Quantum Max Cut on a graph with 7 vertices and 13 edges

On 7 qubits, hᵢⱼ = (1 − SWAPᵢⱼ)/2 projects on a singlet. Bound the top eigenvalue λ of Σ hᵢⱼ over the 13 edges 1–2, 1–7, 2–3, 2–4, 2–5, 2–7, 3–4, 3–7, 4–5, 4–7, 5–6, 5–7, 6–7.

Bounds are rounded outwards (lower ones down, upper ones up). Percentages come from the printed bounds, and the share of λ that the matching achieves is rounded down.

Any state's score bounds λ from below. A maximum cut, {1,3,5,7} | {2,4,6}, misses 1–7, 2–4, 3–7, 5–7, and scores 9/2 as a product state. Singlets on the matching 2–4, 3–7, 5–6 leave 1/4 on the other edges, and score 3 + 10/4 = 5.5.

From above, a star of d edges has Σh ≤ (d+1)/2, so the positive parts of 2⟨h⟩ − 1 form a fractional matching. Its dual, yᵢ + yⱼ ≥ 1 with y = 1/2 on every vertex, gives λ ≤ (13 + 3.5)/2 = 8.25.

Squares of Hermitian operators are nonnegative, and expand by h² = h and {hᵢⱼ, hᵢₖ} = (hᵢⱼ + hᵢₖ − hⱼₖ)/2.
  (5 − 2(h₁₂ + h₂₄ + h₂₅) − 3h₂₃ − h₂₇)² = 25 − 8(h₁₂ + h₂₄ + h₂₅) − 10.5h₂₃ − 4.5h₂₇ − 3(h₁₃ + h₃₄ + h₃₅) − 2(h₁₄ + h₁₅ + h₄₅) − (h₁₇ + h₄₇ + h₅₇) − 1.5h₃₇, weight 17
  (5 − 3(h₂₃ + h₃₄) − 2h₃₇)² = 25 − 13.5(h₂₃ + h₃₄) − 10h₃₇ − 4.5h₂₄ − 3(h₂₇ + h₄₇), weight 8
  (5 − 3(h₂₄ + h₃₄ + h₄₅) − 2h₄₇)² = 25 − 9(h₂₄ + h₃₄ + h₄₅) − 7h₄₇ − 4.5(h₂₃ + h₂₅ + h₃₅) − 3(h₂₇ + h₃₇ + h₅₇), weight 7
  (6 − 2(h₂₅ + h₅₇) − 4h₄₅ − 3h₅₆)² = 36 − 11(h₂₅ + h₅₇) − 18h₄₅ − 15h₅₆ − 4(h₂₄ + h₄₇) − 3(h₂₆ + h₆₇) − 2h₂₇ − 6h₄₆, weight 10
  (5 − 2(h₁₇ + h₃₇ + h₄₇ + h₆₇))² = 25 − 10(h₁₇ + h₃₇ + h₄₇ + h₆₇) − 2(h₁₃ + h₁₄ + h₁₆ + h₃₄ + h₃₆ + h₄₆), weight 12
  (3 − 2(h₁₂ + h₁₇ + h₂₇))² = 9 − 6(h₁₂ + h₁₇ + h₂₇), weight 30
  (3 − 2(h₂₄ + h₂₅ + h₄₅))² = 9 − 6(h₂₄ + h₂₅ + h₄₅), weight 7
  (3 − 2(h₃₄ + h₃₇ + h₄₇))² = 9 − 6(h₃₄ + h₃₇ + h₄₇), weight 12
  (3 − 2(h₅₆ + h₅₇ + h₆₇))² = 9 − 6(h₅₆ + h₅₇ + h₆₇), weight 28
The weighted sum is ≥ 0, with constant 17×25 + 8×25 + 7×25 + 10×36 + 12×25 + 30×9 + 7×9 + 12×9 + 28×9 = 2153. Dropping non-edges, each coefficient of −h should reach 318:
  1–2: 17×8 + 30×6 = 316, short by 2
  1–7: 17×1 + 12×10 + 30×6 = 317, short by 1
  2–3: 17×10.5 + 8×13.5 + 7×4.5 = 318
  2–4: 17×8 + 8×4.5 + 7×9 + 10×4 + 7×6 = 317, short by 1
  2–5: 17×8 + 7×4.5 + 10×11 + 7×6 = 319.5
  2–7: 17×4.5 + 8×3 + 7×3 + 10×2 + 30×6 = 321.5
  3–4: 17×3 + 8×13.5 + 7×9 + 12×2 + 12×6 = 318
  3–7: 17×1.5 + 8×10 + 7×3 + 12×10 + 12×6 = 318.5
  4–5: 17×2 + 7×9 + 10×18 + 7×6 = 319
  4–7: 17×1 + 8×3 + 7×7 + 10×4 + 12×10 + 12×6 = 322
  5–6: 10×15 + 28×6 = 318
  5–7: 17×1 + 7×3 + 10×11 + 28×6 = 316, short by 2
  6–7: 10×3 + 12×10 + 28×6 = 318
Since h ≤ 1, λ ≤ (2153 + 6)/318 < 6.7894.

Diagonalization certifies 6.31513 ≤ λ ≤ 6.31514. Measured from the lower end, the stars are 31% off and these squares 7.5%. At level k of a hierarchy, a semidefinite program finds the best sum of squares of degree-k polynomials in Paulis or swaps:
  Pauli level 1 (21 moments): λ ≤ 8.0785, 28% off
  swap level 1 (126 moments): λ ≤ 6.3855, 1.1% off
  Pauli level 2 (126 moments): λ ≤ 6.3373, 0.35% off
  swap level 2 (231 moments, 2 s): λ ≤ 6.31514, <0.001% off

Uncertified ⟨h⟩ at swap level 1 (in brackets, the top eigenstate): 0.68 (0.64) on 1–2, 0.64 (0.63) on 1–7, 0.66 (0.75) on 2–3, 0.17 (0.15) on 2–4, 0.53 (0.49) on 2–5, 0.14 (0.13) on 2–7, 0.58 (0.46) on 3–4, 0.42 (0.44) on 3–7, 0.69 (0.74) on 4–5, 0.42 (0.46) on 4–7, 0.65 (0.58) on 5–6, 0.21 (0.23) on 5–7, 0.59 (0.61) on 6–7. The relaxation puts 7.643 on the 21 pairs within {1…7}, where a total spin ≥ 1/2 allows (7 − 1)(7 + 3)/8 = 7.5. That constraint alone gives 6.3594, closing 37% of the gap.

Total spin 7/2 scores 0. For each lower total spin S, the top eigenvalue, and its bound from swap level 1 with ⟨hS²⟩ = S(S+1)⟨h⟩ imposed:
  S = 5/2, irrep [6,1], dimension 7 − 1 = 6: 3.5; bound 3.501
  S = 3/2, irrep [5,2], dimension 21 − 7 = 14: x/2 ≈ 5.557, where x³ − 27x² + 239x − 694 = 0; bound 5.558
  S = 1/2, irrep [4,3], dimension 35 − 21 = 14: 6.315; bound 6.341
Only S = 1/2 has a bound reaching λ.

By the printed squares alone, the matching achieves 5.5/6.7894 ≥ 81.0% of λ.